Lowest level of a polyomino of 18 squares with repulsive and attractive walls

· A B · · ·
· C D E F G
· H I J K ·
L M N O P ·
Q R · · · ·

In the union of these 18 unit squares, a particle has the energy ∫|∇ψ|² + ∮αψ², so that ∂ψ/∂n + αψ = 0 on the boundary. Here α = −0.5 along the bottom of NOP and the top of EFG; and α = 3 on every other wall. Bound the lowest eigenvalue λ, in the continuum, and decide its sign. Also bound s = ∫ψ² over the walls with α = −0.5, for the normalized ground state.

Bounds are rounded outwards (lower ones down, upper ones up). Gaps and the bounds on s come from the printed numbers.

A constant ψ gives λ ≤ (3×16 − 0.5×6)/18 = 5/2. Along a straight run of squares, the energy per unit probability is at least the lowest level of an interval with the same length and end coefficients.

direction | runs | length | α at the ends | level ≥
along x | AB, QR | 2 | 3, 3 | 1.421
along x | CDEFG, LMNOP | 5 | 3, 3 | 0.308
along x | HIJK | 4 | 3, 3 | 0.455
along y | ACHMR | 5 | 3, 3 | 0.308
along y | BDIN | 4 | −0.5, 3 | −0.236
along y | EJO, FKP | 3 | −0.5, −0.5 | −0.436
along y | G | 1 | −0.5, 3 | 0.536
along y | LQ | 2 | 3, 3 | 1.421

No square's two runs are cheaper than E's, so slicing gives λ ≥ −0.128.

From above, try a piecewise bilinear ψ with these corner values:

 ·  0  1  0  ·  ·  ·
 ·  1  4  6 15 11  3
 ·  2  7 11 11  4  1
 0  2  9 13 12  3  ·
 1  3  6 20 18  5  ·
 0  1  0  ·  ·  ·  ·

Summed over A to R, ∫|∇ψ|² = (52 + 132 + 124 + 154 + 204 + 372 + 328 + 226 + 120 + 16 + 388 + 30 + 172 + 610 + 268 + 838 + 28 + 118)/6 = 2090/3 and ∫ψ² = (106 + 336 + 502 + 1840 + 4242 + 3966 + 970 + 1012 + 3660 + 4978 + 2218 + 96 + 982 + 5464 + 9064 + 3664 + 70 + 280)/36 = 21725/18. The integral of ψ² is 3104/3 where α = −0.5 and 74 where α = 3. So λ ≤ 7224/21725 ≤ 0.3326.

Hersch's method gives each shared edge its own number p, and adds p∫ψ² over that edge to the energy on one side and −p∫ψ² on the other, which changes nothing in total. Each square then separates into intervals with these Robin coefficients at their ends (α at walls), and λ is at least the lowest square's level. The table gives each interval's two coefficients and its ground state, with rounded constants and coordinates measured within the square, and adds up the exact levels, each rounded down.

square | x ends: ground state | y ends: ground state | level ≥
A | (3, −0.75): 1 + 3.00x | (−0.67, 3): sin(0.423(1−y) + 0.14) | 0.179
B | (0.75, 3): sin(1.55(1−x) + 0.48) | (−1.54, 3): sinh(1.49(1−y) + 0.54) | 2.391 − 2.215 = 0.176
C | (3, −0.65): sin(0.472x + 0.16) | (−0.43, 0.67): sinh(0.211(1−y) + 0.33) | 0.222 − 0.045 = 0.177
D | (0.65, −0.73): cosh(0.754x + 1.3) | (−0.16, 1.54): sin(0.874(1−y) + 0.52) | −0.570 + 0.763 = 0.193
E | (0.73, 0.15): cos(0.869x − 0.70) | (0.02, −0.5): cosh(0.761y + 0.026) | 0.755 − 0.580 = 0.175
F | (−0.15, 0.9): cos(0.699x + 0.21) | (0.4, −0.5): cosh(0.557y + 0.90) | 0.488 − 0.311 = 0.177
G | (−0.9, 3): sinh(0.597(1−x) + 0.20) | (3, −0.5): sin(0.732y + 0.24) | −0.357 + 0.536 = 0.179
H | (3, −0.67): sin(0.423x + 0.14) | (−0.3, 0.43): sin(0.0310(1−y) + 0.072) | 0.179 + 0.0009 = 0.1799
I | (0.67, −0.19): cos(0.551x − 0.88) | (−0.24, 0.16): cosh(0.349(1−y) + 0.50) | 0.303 − 0.122 = 0.181
J | (0.19, 0.33): cos(0.703x − 0.26) | (−0.27, −0.02): cosh(0.561(1−y) − 0.036) | 0.494 − 0.315 = 0.179
K | (−0.33, 3): sin(0.929(1−x) + 0.30) | (−0.24, −0.4): cosh(0.827y − 0.30) | 0.863 − 0.684 = 0.179
L | (3, −1.41): sinh(1.34x + 0.48) | (0.39, 3): sin(1.40(1−y) + 0.44) | −1.789 + 1.971 = 0.182
M | (1.41, −1.13): sinh(1.10x + 1.0) | (1.6, 0.3): cos(1.18y − 0.93) | −1.209 + 1.398 = 0.189
N | (1.13, −0.16): cos(0.768x − 0.97) | (−0.5, 0.24): cosh(0.644(1−y) + 0.39) | 0.590 − 0.416 = 0.174
O | (0.16, 0.47): cos(0.761x − 0.21) | (−0.5, 0.27): cosh(0.628(1−y) + 0.46) | 0.578 − 0.395 = 0.183
P | (−0.47, 3): sin(0.772(1−x) + 0.25) | (−0.5, 0.24): cosh(0.644(1−y) + 0.39) | 0.596 − 0.416 = 0.180
Q | (3, −0.98): sinh(0.747x + 0.25) | (3, −0.39): sin(0.867y + 0.28) | −0.558 + 0.751 = 0.193
R | (0.98, 3): sin(1.62(1−x) + 0.50) | (3, −1.6): sinh(1.56y + 0.57) | 2.623 − 2.420 = 0.203

Hence λ ≥ 0.174, set by N. Subdividing tightens this. Each row below uses the optimal p on its grid for the lower bound, and Rayleigh–Ritz with piecewise biquadratic functions for the upper one. The best trial state's kinetic energy is 0.566. Graded parts grow as 1:3:5:… from both ends.

parts per side | numbers p | functions | lower | upper | gap/kinetic energy | time
1 | 25 | 95 | 0.180 | 0.244 | 11% | 8 ms
2 equal | 122 | 333 | 0.204 | 0.234 | 5.3% | 20 ms
4 graded | 532 | 1241 | 0.2196 | 0.2280 | 1.5% | 50 ms
8 graded | 2216 | 4785 | 0.2248 | 0.2271 | 0.41% | 0.2 s
16 graded | 9040 | 18785 | 0.22630 | 0.22689 | 0.10% | 1.1 s

The attraction is too weak to pull λ below zero, which the printed certificate is the first to prove.

If α = −0.5 is changed to β, the old ground state shows that the new level is at most 0.22689 + (β + 0.5)s.

β | lower | upper | hence
−0.75 | −0.0549 | −0.0536 | s ≤ 1.13
−0.55 | 0.1767 | 0.1778 | s ≤ 1.01
−0.45 | 0.27200 | 0.27298 | s ≥ 0.902
−0.25 | 0.42917 | 0.43003 | s ≥ 0.809

The best biquadratic trial state has s = 0.952, with 65.2% along the bottom of NOP and 34.8% along the top of EFG.